A ground-state bootstrap for a spin-½ chain with XX, YY and Z terms

Each site n ∈ ℤ has a spin ½, with Pauli matrices Xₙ, Yₙ, Zₙ, and

H = Σₙ [−XₙXₙ₊₁ − YₙYₙ₊₁ + 0.5 Zₙ].

Without a trial state, bound ⟨YₙYₙ₊₁⟩ and the energy per site, e, in every translation-invariant ground state.

Bounds are rounded outwards (lower ones down, upper ones up). Widths and percentages come from the printed bounds.

A ground state is stationary and no local operator A can lower its energy, so ⟨[H, A]⟩ = 0 and ⟨A†[H, A]⟩ ≥ 0. Here

[H, Xₙ] = 2i(0.5Yₙ + Yₙ₋₁Zₙ + ZₙYₙ₊₁),
[H, Yₙ] = 2i(−0.5Xₙ − Xₙ₋₁Zₙ − ZₙXₙ₊₁),
[H, Zₙ] = 2i(Xₙ₋₁Yₙ − Yₙ₋₁Xₙ − XₙYₙ₊₁ + YₙXₙ₊₁).

A semidefinite program over locally translation-invariant density matrices on three spins gives only ⟨YₙYₙ₊₁⟩ ≥ −1. Each line adds one equation, or the real part of one inequality, rescaled and with its strings translated to the origin. It was picked for its gain and brevity, from up to 12 violated ones tried at that step. Its value at the previous optimum and the program's new bound follow. Any last steps that gained almost nothing are left out.
- A = 3X₁ − iZ₁Y₂: ⟨5Z₁ − 2X₁X₂ − 20Y₁Y₂ + 6Y₁Y₃⟩ ≤ −6 (was 26.00), and now ⟨YₙYₙ₊₁⟩ ≥ −0.101.
- A = 2Y₁ + iX₁Z₂ + 2iZ₁X₂: ⟨13Z₁ − 36X₁X₂ − 12Y₁Y₂ + 8Z₁Z₂ + 16X₁X₃ − 16Y₁Y₃⟩ ≤ −16 (was 8.60), and now ⟨YₙYₙ₊₁⟩ ≥ 0.025.
- A = 2X₁ − iY₁Z₂ − Z₁X₂: ⟨2Z₁ − X₁X₂ + 23Y₁Y₂ + 2X₁Z₂X₃ − 6Y₁Z₂Y₃⟩ ≥ 0 (was −2.51), and now ⟨YₙYₙ₊₁⟩ ≥ 0.036.
- A = X₁Y₂: ⟨X₁X₂ − Y₁Y₂ + 2X₁Z₂X₃ − 2Y₁Z₂Y₃⟩ = 0 (was 1.13), and now ⟨YₙYₙ₊₁⟩ ≥ 0.073.

Starting afresh from ⟨YₙYₙ₊₁⟩ ≤ 1:
- A = Y₁ + 2Y₂ + iX₁Z₂: ⟨Z₁ − 3X₁X₂ + Z₁Z₂ + X₁X₃⟩ ≤ −1 (was 0.00), and now ⟨YₙYₙ₊₁⟩ ≤ 0.969.
- A = X₁Y₂: ⟨X₁X₂ − Y₁Y₂ + 2X₁Z₂X₃ − 2Y₁Z₂Y₃⟩ = 0 (was −0.90), and now ⟨YₙYₙ₊₁⟩ ≤ 0.963.

Starting afresh from e ≤ 1.501:
- A = 2Z₂ + 2iY₁X₂ + Y₁Y₂: ⟨5Z₁ − 17X₁X₂ − 17Y₁Y₂ − 6Z₁Z₂ + 8Y₁Y₃ − 4X₁X₂Z₃ + 2X₁Z₂X₃ + 2Y₁Z₂Y₃⟩ ≤ −10 (was 36.99), and now e ≤ 0.154.
- A = 2Y₁ + iX₁Z₂ + 2iZ₁X₂: ⟨13Z₁ − 36X₁X₂ − 12Y₁Y₂ + 8Z₁Z₂ + 16X₁X₃ − 16Y₁Y₃⟩ ≤ −16 (was 24.77), and now e ≤ −0.349.
- A = X₁Y₂: ⟨X₁X₂ − Y₁Y₂ + 2X₁Z₂X₃ − 2Y₁Z₂Y₃⟩ = 0 (was 0.85), and now e ≤ −0.384.

The state may be averaged over complex conjugation and over the Pauli strings that commute with H, which settles many equations. With the remaining ones that fit the window (for single strings A within it), and the inequalities of all A on k adjacent spins, the bounds are as follows. Widths are those of e, relative to the estimate |e| ≈ 1.31322 from the trial state below.

spins | k | equations | ⟨YₙYₙ₊₁⟩ | e | width / |e| | time
3 | 2 | 2 | 0.162 to 0.932 | −1.501 to −0.749 | 57% | 0.1 s
4 | 3 | 10 | 0.340 to 0.833 | −1.417 to −0.965 | 34% | 0.3 s
5 | 3 | 44 | 0.395 to 0.777 | −1.395 to −1.056 | 26% | 0.7 s
6 | 3 | 184 | 0.422 to 0.758 | −1.356 to −1.083 | 21% | 8 s

A matrix-product state of bond dimension 32 has ⟨YₙYₙ₊₁⟩ = 0.6142 and proves e ≤ −1.31322. On six spins:

conditions | ⟨YₙYₙ₊₁⟩
equations only | −0.860 to 0.860
equations, k = 1 | −0.085 to 0.860
equations, k = 2 | 0.228 to 0.839
equations, k = 3 | 0.422 to 0.758
e ≤ −1.31322 only | 0.403 to 0.837
equations, k = 3, e ≤ −1.31322 | 0.505 to 0.733

The interval from commutators, of width 0.336, is 1.3 times narrower than the one from the trial energy, of width 0.434. On six spins positivity alone gives e ≥ −1.356, and commutators add nothing to these digits. Without a trial state, the best bounds are 0.422 ≤ ⟨YₙYₙ₊₁⟩ ≤ 0.758 and −1.356 ≤ e ≤ −1.083. They come from the first table's row for six spins. The programs' certificates are not printed.